A moment hierarchy for spins 5/2 on a cube with a bridging site beside each edge

All 20 sites have spin s = 5/2. H = Σ J Sᵢ·Sⱼ over 36 bonds:
J = 1 on the path 1–2–…–8, 1–4, 1–6, 1–9, 1–10, 1–11, 2–7, 2–9, 2–12, 2–13, 3–8, 3–12, 3–14, 3–15, 4–10, 4–14, 4–16, 5–8, 5–16, 5–17, 5–18, 6–11, 6–17, 6–19, 7–13, 7–19, 7–20, 8–15, 8–18, 8–20
It has 3.7×10¹⁵ states and 48 site symmetries. Enclose its ground-state energy E₀.

Bounds are rounded outwards (lower ones down, upper ones up). Gaps and percentages come from the printed bounds.

Luttinger–Tisza. As a matrix, J + diag(μ) ⪰ 0 for μ = 3 on {1…8} and 1 on {9…20}. Then H + ½Σ μSᵢ² is a sum of squares, and E₀ ≥ −½Σ μ s(s+1) = −½(8×3×8.75 + 12×1×8.75) ≥ −157.50. With s² instead, unentangled states have ⟨H⟩ ≥ −112.50.

Or split H into solvable pieces and their symmetry images, and add up the minima. S(A) sums the spins on the sites A:
  0.5 S(1,2,9)² ≥ 0.5×(1/2)×(3/2) = 0.375 [12 images]
Subtract the squares' s(s+1) terms, 18×8.75 = 157.5. So E₀ ≥ 12×0.375 − 157.5 = −153. Luttinger–Tisza's optimum would make 0.5 S(1,2,9)² ≈ 0.00, below its minimum.

From above, couple spins of sizes a and b to c (a ⊗ b → c), step by step. In a coupled state Sᵢ acts as gᵢS(A) (projection theorem), with g = 1 at first. Joining A to B adds the energy K times the product S(A)·S(B), where K = Σ J gᵢgⱼ over the bonds between them:
  Align S(1,3,5,7) to 10: g = 1/4.
  Align S(2,4,6,8) to 10: g = 1/4.
  Align S(9…20) to 30: g = 1/12.
  S(1,3,5,7) with S(2,4,6,8), 10 ⊗ 10 → 10: product (110 − 110 − 110)/2 = −55, K = 12×1×(1/4)×(1/4) = 0.75, energy −41.25; g scales by 1/2 and 1/2.
  S(1…8) with S(9…20), 10 ⊗ 30 → 20: product (420 − 110 − 930)/2 = −310, K = 24×1×(1/12)×(1/8) = 0.25, energy −77.5.
So E₀ ≤ −41.25 − 77.5 = −118.75, with S = 20.

Matrix-product states of spin 6 keeping 10, 30, 100 and 300 multiplets (120 s) certify E₀ ≤ −118.50, −123.83, −126.30 and −127.41. From below, minimize ⟨H⟩ over moments that obey ⟨O†O⟩ ≥ 0 for O in a growing span of operators, and two commutator conditions that any ground state meets. Quadratics are Sᵢ·Sⱼ, Sᵢ×Sⱼ and the symmetric traceless tensors SᵢᵃSⱼᵇ (also with i = j). Gaps are relative to the best trial energy, −127.41:
  the identity and the 20 spins, which is Luttinger–Tisza with the best μ (10 moments, <0.1 s): E₀ ≥ −157.50, gap 24%
  + quadratics on the 36 bonds (91 moments, <0.1 s): E₀ ≥ −136.98, gap 7.5%
  + quadratics on 120 pairs within distance 2 (379 moments, 0.5 s): E₀ ≥ −135.01, gap 6.0%
  + quadratics on all 190 pairs (474 moments, 2 s): E₀ ≥ −134.92, gap 5.9%
  + ⟨[H, Sᵢ·Sⱼ×Sₖ]⟩ = 0 (474 moments, 2 s): no gain at this precision
  + ⟨[O†, [H, O]]⟩ ≥ 0 (474 moments, 3 s): E₀ ≥ −134.44, gap 5.5%
  + Sᵢ(Sⱼ·Sₖ) and Sᵢ·Sⱼ×Sₖ on connected sites (2111 moments, 14 s): E₀ ≥ −131.35, gap 3.1%
So −6.568 ≤ E₀/20 ≤ −6.370. Entanglement gains at least −112.5 + 127.41 = 14.91, and the enclosure's width, 3.94, is 26% of that.

The quadratics gain 22.58 in reaching −134.92. That bound falls to −139.53 (20% of the gain lost) without Sᵢ·Sⱼ, falls to −156.53 (96% of the gain lost) without Sᵢ×Sⱼ and barely changes without the tensors.

Uncertified mean ⟨Sᵢ·Sⱼ⟩ in the last relaxation (trial state in brackets), for 154 of the 190 pairs:
  distance 1: −2.64 (−2.40) on 12 pairs like 1–2, −4.15 (−4.11) on 24 pairs like 1–9
  distance 2: 0.86 (1.00) on 12 pairs like 1–3, 1.44 (1.01) on 48 pairs like 1–12, 1.92 (2.15) on 24 pairs like 9–10
  distance 3: −0.80 (−1.03) on 4 pairs like 1–8, −0.05 (0.10) on 24 pairs like 1–15
  distance 4: 0.10 (−0.31) on 6 pairs like 9–18
The pieces' gap of 20% arises as the trial state's unrounded correlations give 0.5 S(1,2,9)² ≈ 2.5 against 0.375.

With ⟨H⟩ at most the trial energy, quadratics and commutators certify that in any ground state ⟨Sᵢ·Sⱼ⟩, averaged over the 12 pairs like 1–2, is in [−5, 0.78], which leaves its sign open. Likewise S(S+1) ≤ 495, so the total spin is at most 21.